A ±J spin glass on the kagome lattice, repeating every 18 sites

The infinite kagome lattice consists of the integer points (x, y) with x and y not both even, with metric R² = x² + xy + y². Spins σ = ±1 have H = −Σ J σσ′, with bonds on the pairs at R² = 1. The couplings have periods (6,0) and (0,4). A cell's sites are a (1,0), b (3,0), c (5,0), d (0,1), e (1,1), f (2,1), g (3,1), h (4,1), i (5,1), j (1,2), k (3,2), l (5,2), m (0,3), n (1,3), o (2,3), p (3,3), q (4,3), r (5,3). Two letters name a bond, which may cross into the next cell. Unless listed, J = 1.

Sample 1: J = −1 on ad, ao, bp, bq, ch, de, hi, il, lq, lr, mr, no, pq.
Sample 2: J = −1 on an, ao, bq, fg, hi, il, jn.
Sample 3: J = −1 on ad, bp, bq, cr, ej, fj, gk, jm, ko, mr, no.
Sample 4: J = −1 on ad, ae, an, de, mn, pq.

Bound each sample's ground-state energy per cell, E₀, over all configurations of the infinite lattice.

Per cell, E = −S + 2W, where S is the sum of the strengths |J|, and W is that sum over the broken (positive) terms. A loop with a negative product of J is frustrated: it must break a bond. If such loops are weighted so that those through each term add to at most its strength, their total weight is at most W. Those tried here repeat no letter, and loops must close in the infinite lattice.

Sample 1 has S = 36. Its shortest candidates have 3 terms (bpq, cmr, dil), and the best weights give W ≥ 3. Breaking bp, cm, di in every cell would pay for these, but gives dejmrl no break. Allowing up to 6, 7, 8 terms (6, 25, 75 candidates) gives 4, 47/10, 5.
The certificate puts weight 1/2 on cmr, dil, adicmn, dejmrl, aefbqpo, bghcrqp, bpkhilq, anjfbgko, efgkponj, fghkonmj. So E₀ ≥ −36 + 2·5 = −26.
Setting σ = +1 only on c, d, i, k, o, p, q, r breaks cm, dl, gk, hk, pq, so W = 5 and E₀ = −26. The shortest loops proved 60% of W. A ground state can break terms with spare strength only at zero density, and here these are ad, ae, ch, ci, de, hi, lq, lr, qr.

Sample 2 has S = 36. Its shortest candidates have 3 terms (bfg, bpq, chi, dil, jmn), and the best weights give W ≥ 5.
The certificate puts weight 1 on bfg, bpq, chi, dil, jmn. So E₀ ≥ −36 + 2·5 = −26.
Setting σ = +1 only on a, b, d, e, f, i, j breaks bg, bp, ci, dl, jm, so W = 5 and E₀ = −26. Strength is spare on ad, ae, an, ao, cm, cr, de, ef, ej, fj, gh, gk, hk, ko, kp, lq, lr, mr, no, op, qr.

Sample 3 has S = 36. Its shortest candidates have 3 terms (ade, ano, ghk, jmn, kop), and the best weights give W ≥ 5.
The certificate puts weight 1 on ade, ano, ghk, jmn, kop. So E₀ ≥ −36 + 2·5 = −26.
Setting σ = +1 only on j, k, m, n, and reversing all spins with each step of (0,4), breaks ad, ao, hk, jm, kp, so W = 5 and E₀ = −26. Strength is spare on bf, bg, bp, bq, ch, ci, cm, cr, di, dl, ef, ej, fg, fj, hi, il, lq, lr, mr, pq, qr.

Sample 4 has S = 36. Its shortest candidates have 3 terms (ade, ano, bpq, jmn), and the best weights give W ≥ 4.
The certificate puts weight 1 on ade, ano, bpq, jmn. So E₀ ≥ −36 + 2·4 = −28.
Setting σ = +1 only on a breaks ao, de, mn, pq, so W = 4 and E₀ = −28. Strength is spare on bf, bg, ch, ci, cm, cr, di, dl, ef, ej, fg, fj, gh, gk, hi, hk, il, ko, kp, lq, lr, mr, op, qr.

All this took 0.3 s, with the cell's loops already listed.